The transverse-field Ising model on an 8-site fragment of the square lattice, at Γ = 4

With Pauli matrices on 8 sites, H = C − Γ Σ Xᵢ and C = Σ J ZᵢZⱼ over 9 bonds:
J = 2 on 2–7
J = 1 on 1–2, 1–6, 3–4, 3–8, 5–6, 7–8
J = −1 on 2–3, 6–7
Bound the lowest energy E₀.

Bounds are rounded outwards (lower ones down, upper ones up), and the values g(b) are rounded down before they are summed. Errors come from the printed bounds.

C is least, −6, in 20 configurations, such as {1,4,6,7} down, which frustrates 1–6, 3–8. So −6 − 8×4 = −38 ≤ E₀ ≤ −32, the energy with every X = 1. Give each site half of its bonds' energy, of size at most ½Σ|J|. Xᵢ anticommutes with that, so E₀ ≥ −2×√(4² + 0.5²) − 2×√(4² + 1²) − 2×√(4² + 1.5²) − 2×√(4² + 2²) ≥ −33.797.

No off-diagonal element is positive, so E₀ ≥ min Hψ/ψ over configurations, for any ψ > 0 (Barta). Take ψ = r^(C/2) with r = 0.887. If flipping site i raises C by 2bᵢ, then Hψ/ψ = Σ g(bᵢ) with g(b) = −b/2 − 4×0.887ᵇ, which is at least −4.477 at b = 4, −4.292 at 3, −4.148 at 2, −4.048 at 1, −4 at 0, −4.01 at −1, −4.085 at −2, −4.232 at −3, −4.462 at −4. The worst configuration at each value of C:
C | configurations | down spins of the worst | Hψ/ψ
−6 | 20 | {1,4,6,7} | 2g(4) + 4g(1) + 2g(0) ≥ −33.146
−4 | 40 | {1,6,7} | 2g(4) + 2g(1) + 2g(0) + 2g(−1) ≥ −33.07
−2 | 44 | {1,5,6,7} | 2g(4) + 2g(0) + 4g(−1) ≥ −32.994
0 | 48 | {1,2,5} | g(3) + g(2) + g(1) + 2g(0) + g(−1) + g(−2) + g(−3) ≥ −32.815
2 | 44 | {3,6} | 4g(1) + 2g(0) + 2g(−4) ≥ −33.116
4 | 40 | {3,4,6} | 2g(1) + 2g(0) + 2g(−1) + 2g(−4) ≥ −33.04
6 | 20 | {3,4,5,6} | 2g(0) + 4g(−1) + 2g(−4) ≥ −32.964
So Barta's bound is E₀ ≥ −33.146.

The eigenvector certifies −32.73774 ≤ E₀ ≤ −32.73773. It has mean X ≈ 0.98, and weight ≈ 0.15 on the 20 minima of C. Optimized Barta and Rayleigh bounds, with sizes counted after symmetry, and errors from that upper end relative to the 0.73773 that it gains below −32:
  log ψ ∝ C (1 parameter): −33.131 (53%) and −32.7355 (0.30%)
  a weight per bond (5 parameters): −33.049 (42%) and −32.7355 (0.30%)
  + ZᵢZⱼ at distance 2 (10 parameters): −32.782 (6.0%) and −32.73771 (<0.01%)
  + all ZᵢZⱼ (16 parameters): −32.772 (4.6%) and −32.73772 (<0.01%)
  + any function of each bᵢ (18 parameters): −32.7418 (0.55%) and −32.73773 (<0.01%)
Minimizing ⟨H⟩ subject only to ⟨O†O⟩ ≥ 0 needs no enumeration. It gives −32.750 (1.7%; 52 moments) with O spanned by 1 and single Paulis, −32.750 (1.7%; 91 moments) with bond ZZ too and −32.73780 (<0.01%; 420 moments, 0.2 s) with all bond strings.

The two simple lower bounds at other fields, each retuned, with wC shared out among the sites and the rest bounded by C's minimum:
Γ | w | anticommutation ≥ | r | Barta ≥ | E₀ ≤
0.25 | 0.15 | −7.66 | 0.5 | −7.04 | −6.66
1 | 0.55 | −12.63 | 0.697 | −11.27 | −10.46
3 | 1 | −26.33 | 0.8553 | −25.48 | −24.97
10 | 1 | −80.75 | 0.9515 | −80.47 | −80.29